Ground-state phase diagram of the Ising model on the edge-centred cubic lattice

The infinite edge-centred cubic lattice consists of the integer points (x, y, z) with no odd coordinate (type A) or one (type B), with metric R² = x² + y² + z². Each site has a spin σ = ±1, and H = Σ J σᵢσⱼ, counting each pair once, with couplings labelled by symmetry class.

class | R² | example | pairs per site
1 | 1 | (0,0,0) to (1,0,0), A–B | 3/2
2 | 2 | (1,0,0) to (0,1,0), B–B | 3
3 | 4 | (0,1,0) to (2,1,0), B–B, no site at its midpoint | 3/2

Bound the ground-state energy per site, E₀, for all real J₁, J₂ and J₃.

With spatial averages C = ⟨σᵢσⱼ⟩, the energy per site is E = (3/2)J₁C₁ + 3J₂C₂ + (3/2)J₃C₃. An inequality that holds in every state of a small cluster can be averaged over all the cluster's symmetry images. That makes it a linear constraint on these moments in any configuration, periodic or not. Below, a, b, c, … are the values on a cluster's sites, in order, and brackets give the classes of their pairs.

On the right triangle a (0,0,0), b (1,0,0), c (0,1,0) [ab, ac in class 1; bc in 2], ⟨(b+c−a)²⟩ = 3 − 4C₁ + 2C₂ ≥ 1, as the sum is odd, so L₁ = 1 − 2C₁ + C₂ ≥ 0.
On the right triangle a (1,0,0), b (0,1,0), c (2,1,0) [ab, ac in 2; bc in 3], (b+c−a)² ≥ 1 gives L₂ = 1 − 2C₂ + C₃ ≥ 0.
On the sites of L₂, (a+b+c)² ≥ 1 gives L₃ = 1 + 2C₂ + C₃ ≥ 0.
On (1,0,0), (0,1,0), (0,0,1) [all pairs in class 2], (a+b+c)² ≥ 1 gives L₄ = 1 + 3C₂ ≥ 0.
On the sites of L₁, (a+b+c)² ≥ 1 gives L₅ = 1 + 2C₁ + C₂ ≥ 0.

These, with the obvious 1 − C₃ ≥ 0, enclose a polytope with 8 vertices. As E is linear, its least value at a vertex bounds E₀ from below.

vertex | k with Lₖ = 0 | C₁ | C₂ | C₃ | E
I | 1, 2 | 1 | 1 | 1 | (3J₁ + 6J₂ + 3J₃)/2
II | 1, 4 | 1/3 | −1/3 | 1 | (J₁ − 2J₂ + 3J₃)/2
III | 4, 5 | −1/3 | −1/3 | 1 | (3J₃ − J₁ − 2J₂)/2
IV | 2, 5 | −1 | 1 | 1 | (6J₂ + 3J₃ − 3J₁)/2
V | 1, 2, 3 | 1/2 | 0 | −1 | (3J₁ − 6J₃)/4
VI | 1, 3, 4 | 1/3 | −1/3 | −1/3 | (J₁ − 2J₂ − J₃)/2
VII | 3, 4, 5 | −1/3 | −1/3 | −1/3 | (−J₁ − 2J₂ − J₃)/2
VIII | 2, 3, 5 | −1/2 | 0 | −1 | (−3J₁ − 6J₃)/4

Periodic structures realize these:
I: σ = +1 everywhere.
II: σ = +1 only where z ≡ 1 mod 2 (4-site cell).
III: σ = −1 only where x + y ≡ 0 mod 2 (4-site cell).
IV: σ = +1 on type A and σ = −1 on type B.
V: σ = −1 only at (0,0,0), (1,0,0), (3,0,0), (0,1,0), (0,3,0), (0,0,1), (0,0,3), with periods (2,2,2), (2,−2,2), (−2,2,2) (16-site cell).
VI: σ = −1 only at (0,0,0), (0,1,0), (0,2,0), (1,2,0), (0,3,0), (0,0,1), (1,2,2), (0,0,3), with periods (2,0,2), (2,0,−2), (0,4,0) (16-site cell).
VII: σ = −1 only at (0,0,0), (0,2,0), (1,2,0), (0,0,1), (0,1,2), (1,2,2), (0,3,2), (0,0,3), with periods (2,0,2), (2,0,−2), (0,4,0) (16-site cell).
VIII: σ = −1 only at (0,0,0), (2,1,0), (1,2,0), (2,0,1), (0,2,1), (1,0,2), (0,1,2), with periods (2,2,2), (2,−2,2), (−2,2,2) (16-site cell).

As all 8 are realized, the bound is always exact. A realized vertex is a ground state wherever no adjacent vertex (in brackets) is lower, for example:
II: J₁ + 4J₂ ≥ 0 (I), J₁ ≤ 0 (III), J₃ ≤ 0 (VI).
III: J₁ ≥ 0 (II), 4J₂ ≥ J₁ (IV), J₃ ≤ 0 (VII).
IV: J₁ ≥ 0 (I), J₁ ≥ 4J₂ (III), J₁ ≥ 4J₂ + 4J₃ (VIII).
V: J₁ + 4J₂ + 4J₃ ≥ 0 (I), 4J₃ ≥ J₁ + 4J₂ (VI), J₁ ≤ 0 (VIII).
VI: J₃ ≥ 0 (II), J₁ + 4J₂ ≥ 4J₃ (V), J₁ ≤ 0 (VII).
VII: J₃ ≥ 0 (III), J₁ ≥ 0 (VI), 4J₂ ≥ J₁ + 4J₃ (VIII).
VIII: 4J₂ + 4J₃ ≥ J₁ (IV), J₁ ≥ 0 (V), J₁ + 4J₃ ≥ 4J₂ (VII).

The last table starts from the box in which each moment has its own range, and admits the Lₖ by cluster size. It counts the region's vertices and those that a structure realizes. The searches whose results were kept took 0.6 s.

inequalities | vertices | realized | relative volume
none | 8 | 2 | 4.44
up to 3 sites | 8 | 8 | 1.00